Exactly solvable pieces for the SU(3) Heisenberg model on the pendant-spin prismatic pentagonal lattice, J = (1, 3/4, 2/3, 1/3, 1/2)

SU(3) spins, each with three colours, sit on the infinite prismatic pentagonal lattice with one extra site hanging from every site. Its 2D cell has six sites (A, B1, B2, C1, C2, D), and B2(−1,0) is B2 shifted by (−1,0) cells. Each cell's eight bonds form five symmetry classes:
class 1, J₁ = 1: B1–B2, B1–B2(−1,0) (making chains)
class 2, J₂ = 3/4: A–B1, A–B2(0,−1) (making three-site paths)
class 3, J₃ = 2/3: A–A(1,0) (making chains)
class 4, J₄ = 1/3: B1–C1, B2–C2 (to the pendant sites, making dimers)
class 5, J₅ = 1/2: A–D (to the pendant sites, making dimers)
H = Σ J Pᵢⱼ counts each bond once, and Pᵢⱼ swaps two sites' colours. Bound the ground-state energy per site, e.

Decimal bounds are rounded outwards (lower ones down, upper ones up). Gaps and percentages come from the printed numbers.

Let pₖ be the mean of ⟨P⟩ over class k. The classes have 1/3, 1/3, 1/6, 1/3 and 1/6 bonds per site, so e = (1/3)p₁ + (1/4)p₂ + (1/9)p₃ + (1/9)p₄ + (1/12)p₅. An operator inequality on a small piece, averaged over its symmetry copies, constrains p₁, p₂, p₃, p₄ and p₅ in any state. Minimizing e under such constraints gives a lower bound. A piece's sites are numbered as listed. The sum C of all swaps within a set equals Σ (column − row) over the boxes of its Young diagram, which has at most three rows, and subsets' diagrams combine by the Littlewood–Richardson rule. Diagrams are given by row lengths, in the order of the C terms.

Single bonds allow −1 ≤ p₁, p₂, p₃, p₄, p₅ ≤ 1, so e ≥ −8/9, with the optimum p = (−1, −1, −1, −1, −1).

Stars.
(a) On the three-arm star {B1, A, B2, B2(−1,0)}, P₁₂+P₁₃+P₁₄ = C(1…4) − C(2…4) has minimum −2, at [2,1,1] [2,1] (C = −2, 0), and next −1, at [3,1] [3] (C = 2, 3). Its bonds 1–3, 1–4 (class 1) and 1–2 (class 2) give 2p₁ + p₂ ≥ −2, which the last optimum's −3 violates.
(b) On the four-arm star {A, B1, D, A(1,0), A(−1,0)}, P₁₂+P₁₃+P₁₄+P₁₅ = C(1…5) − C(2…5) has minimum −2, at [2,2,1] [2,2] (C = −2, 0) and [3,1,1] [3,1] (C = 0, 2), and next −1, at [4,1] [4] (C = 5, 6). Its bonds 1–2 (class 2), 1–4, 1–5 (class 3) and 1–3 (class 5) give p₂ + 2p₃ + p₅ ≥ −2, which the last optimum's −4 violates.
(c) The four-arm star {B1, A, B2, C1, B2(−1,0)} has the levels of (b). Its bonds 1–3, 1–5 (class 1), 1–2 (class 2) and 1–4 (class 4) give 2p₁ + p₂ + p₄ ≥ −2, which the last optimum's −4 violates.
(d) On the five-arm star {A, B1, D, A(1,0), A(−1,0), B2(0,−1)}, P₁₂+P₁₃+P₁₄+P₁₅+P₁₆ = C(1…6) − C(2…6) has minimum −2, at [3,2,1] [3,2] (C = 0, 2) and [4,1,1] [4,1] (C = 3, 5), and next −1, for example at [2³] [2,2,1] (C = −3, −2). Its bonds 1–2, 1–6 (class 2), 1–4, 1–5 (class 3) and 1–3 (class 5) give 2p₂ + 2p₃ + p₅ ≥ −2, which the last optimum's −5 violates.
By p₅ ≥ −1, (a), (b), (c) and (d), e = (1/36)p₅ + (1/18)(2p₁ + p₂) + (1/36)(p₂ + 2p₃ + p₅) + (1/9)(2p₁ + p₂ + p₄) + (1/36)(2p₂ + 2p₃ + p₅) ≥ −1/36 − 1/9 − 1/18 − 2/9 − 1/18 = −17/36, now at p = (−1, 0, −1/2, 0, −1).

Trial states give upper bounds.
A group of n sites, antisymmetrized in n colours, has P = −1 inside. Between groups of n and m sites with s colours in common, ⟨P⟩ = s/(nm).
Colour {A, D, A(−1,0)} with 1,2,3, {B1, B2, B1(1,0)} with 1,2,3, {C1} with 1, {C2} with 1, {B1(0,1), C1(0,1), B2(−1,1)} with 1,2,3, {B2(0,1), A(0,2), D(0,2)} with 1,2,3, {C2(0,1)} with 1, {D(0,1)} with 1, {C1(0,2)} with 1 and {C2(0,2)} with 1, and repeat by (2,−1) and (1,1). Then p₁ = (3 × (−1) + 3 × 1/3)/6 = −1/3, p₂ = (−1 + 5 × 1/3)/6 = 1/9, p₃ = (−1 + 2 × 1/3)/3 = −1/9, p₄ = (−1 + 5 × 1/3)/6 = 1/9 and p₅ = (2 × (−1) + 1/3)/3 = −5/9, so e ≤ −7/54 < −0.1296.
Random colours have e = 8/27, and the trial state gains 23/54 on that.

Each row keeps the pieces above it, except in the last column. Gaps run from the exact fractions above to the −7/54 of the trial state, relative to that gain.
pieces added | inequalities kept for these pieces (the strongest for each left side) | e ≥ | gap | e ≥ from these and single bonds
single bonds | 10 | −0.8889 | 178% | −0.8889
stars | 21 | −0.4723 | 80% | −0.4723
Of the inequalities kept in all rows together, 17 aren't printed above, as no bound in the table needs them.

So −0.4723 ≤ e ≤ −0.1296. The trial state leaves slack 4/9 in p₅ ≥ −1, 13/9 in (a), 4/3 in (b), 14/9 in (c) and 13/9 in (d). Multiplied by 1/36, 1/18, 1/36, 1/9 and 1/36, that is 4%, 23%, 11%, 50% and 12% of the gap of 37/108. With e ≤ −7/54, the inequalities above force p₁ ≤ 0.778.

Varying J₃ alone also uses:
  2p₂ + p₅ ≥ −2, from equal weights on the three-arm star {A, B1, D, B2(0,−1)}
The bound is then a broken line:
J₃ | optimal p | e ≥
0 to 1/2 | (−3/4, −1/2, 0, 0, −1) | −11/24
1/2 to 1 | (−1, 0, −1/2, 0, −1) | −5/12 − (1/12)J₃
1 to 2 | (−1, 0, −1, 0, 0) | −1/3 − (1/6)J₃